Consistent marginals for the spin-½ Heisenberg kagome strip

Each cell n ∈ ℤ has spins aₙ, bₙ, cₙ, dₙ and fₙ of length ½ (ħ = 1), and

H = Σₙ [aₙ·cₙ + bₙ·cₙ + cₙ·dₙ + cₙ·fₙ + 0.25 (aₙ·dₙ + bₙ·fₙ) + dₙ·aₙ₊₁ + fₙ·bₙ₊₁].

Bound the ground-state energy per cell, e, by requiring a cluster's density matrix to look translation invariant.

Gaps and percentages come from the printed, rounded numbers, unless stated otherwise.

On the consecutive sites a₁, b₁, c₁, d₁, f₁, a₂, b₂ (written a₁…b₂), sharing each term equally among its copies gives

K = a₁·c₁ + b₁·c₁ + c₁·d₁ + c₁·f₁ + (1/4) (a₁·d₁ + b₁·f₁) + d₁·a₂ + f₁·b₂,

whose translates add up to H. The sectors of K begin at −2.6452 for total spin ½ (14 multiplets), −1.943 for 3/2 (14), −0.959 for 5/2 (6) and 1.625 for 7/2 (1). So e ≥ −2.646 (bounds are verified and rounded outwards). Averaged over translations, the true state has the same reduced density matrix (marginal) on a₁b₁ and a₂b₂, and minimizing ⟨K⟩ under that condition raises the bound to −2.542. To see what matters, each row below requires one more operator to have the same mean on all its copies in the cluster. Each was picked for its gain and simplicity, from up to 13 tried at that step.

operator | copies' means in the previous optimal density matrix | e ≥ | part of the full gain so far
aₙ·bₙ | 0.25, 0.05 | −2.542 | 100%

The multipliers of these conditions add terms that cancel between translates. Rounded, they give the certificate

K′ = a₁·c₁ + b₁·c₁ + c₁·d₁ + c₁·f₁ + 0.25 a₁·d₁ + 0.25 b₁·f₁ + d₁·a₂ + f₁·b₂ + 0.65 a₁·b₁ − 0.65 a₂·b₂.

The sectors of K′ begin at −2.54204 for total spin ½, −1.929 for 3/2, −0.959 for 5/2 and 1.625 for 7/2. So e ≥ −2.543. The last row's −2.542 uses the multipliers before rounding, in a separate certificate.

On a₁…c₂, equal shares give −2.44621, and equal marginals on a₁b₁c₁ and a₂b₂c₂ give −2.4184.

operator | copies' means in the previous optimal density matrix | e ≥ | part of the full gain so far | lost if only this row is dropped (from unrounded values)
aₙ·bₙ | 0.25, 0.15 | −2.4384 | 28% | 69%
aₙ·cₙ | −0.24, −0.39 | −2.4303 | 57% | 43%
bₙ·cₙ | −0.23, −0.40 | −2.4184 | 100% | 43%

Rounded, the multipliers of these conditions give

K″ = 0.65 a₁·c₁ + 0.35 a₂·c₂ + 0.65 b₁·c₁ + 0.35 b₂·c₂ + c₁·d₁ + c₁·f₁ + 0.25 a₁·d₁ + 0.25 b₁·f₁ + d₁·a₂ + f₁·b₂ + 0.2 a₁·b₁ − 0.2 a₂·b₂.

The lowest sectors of K″ begin at −2.414 for total spin 0, −2.4191 for 1 and −1.787 for 2. So e ≥ −2.4191. The last row's −2.4184 uses the multipliers before rounding, in a separate certificate.

Matrix-product states of bond dimension χ give e ≤ −1.928 (χ = 2), −2.297 (χ = 4), −2.332 (χ = 8), −2.338 (χ = 16) and −2.339 (χ = 32). The best product state found has −1.375, so the correlation energy is about 0.964. The table's three lower bounds impose no condition, equal means for the terms of H, and equal marginals. The gap from the third to −2.339 is given relative to the correlation energy.

best cluster tried of each length | states | no condition | terms of H | marginals | gap | time
a₁…b₂ | 128 | −2.646 | −2.646 | −2.542 | 21% | 0.1 s
a₁…c₂ | 256 | −2.44621 | −2.438 | −2.4184 | 8.2% | 0.2 s
d₁…b₃ | 512 | −2.418 | −2.418 | −2.418 | 8.2% | 0.1 s
a₁…f₂ | 1024 | −2.607 | −2.437 | −2.418 | 8.2% | 0.4 s
c₁…c₃ | 2048 | −2.479 | −2.386 | −2.386 | 4.9% | 1 s
a₁…b₃ | 4096 | −2.449 | −2.391 | −2.382 | 4.5% | 8 s

Hence −2.382 ≤ e ≤ −2.339. The lower bound comes from the marginals on a₁…b₃, by a separate certificate that is not printed. On a₁…b₃, operators outside H close 17% of the gap left at −2.391.

uncertified mean (a selection) | optimum on 7 spins | on 12 | trial state
aₙ·cₙ | −0.393 | −0.319 | −0.310
bₙ·cₙ | −0.393 | −0.319 | −0.310
cₙ·dₙ | −0.234 | −0.309 | −0.310
cₙ·fₙ | −0.234 | −0.309 | −0.310
aₙ·dₙ | 0.096 | 0.110 | 0.104
bₙ·fₙ | 0.096 | 0.110 | 0.104
dₙ·aₙ₊₁ | −0.667 | −0.590 | −0.576
fₙ·bₙ₊₁ | −0.667 | −0.590 | −0.576

The optimum has entropy 1.52 bits on a₁…b₂ but 1.92 on a₁b₁, a drop that no translation-invariant state can have. On a₁…b₃ the drop is 0.62 bits.

With coefficient g on O = aₙ·cₙ + bₙ·cₙ + cₙ·dₙ + cₙ·fₙ + dₙ·aₙ₊₁ + fₙ·bₙ₊₁, equal marginals within a₁…b₃ and freshly optimized trial states with χ ≤ 16 give:

g | e ≥ | e ≤ | product state | gap | ⟨O⟩ at the optimum | in the trial state
0.25 | −0.586 | −0.572 | −0.312 | 5.4% | −2.140 | −2.156
0.5 | −1.169 | −1.148 | −0.625 | 4.0% | −2.401 | −2.360
1 | −2.382 | −2.338 | −1.375 | 4.6% | −2.437 | −2.391
1.5 | −3.602 | −3.535 | −2.125 | 4.8% | −2.442 | −2.395
2 | −4.823 | −4.733 | −2.875 | 4.8% | −2.443 | −2.397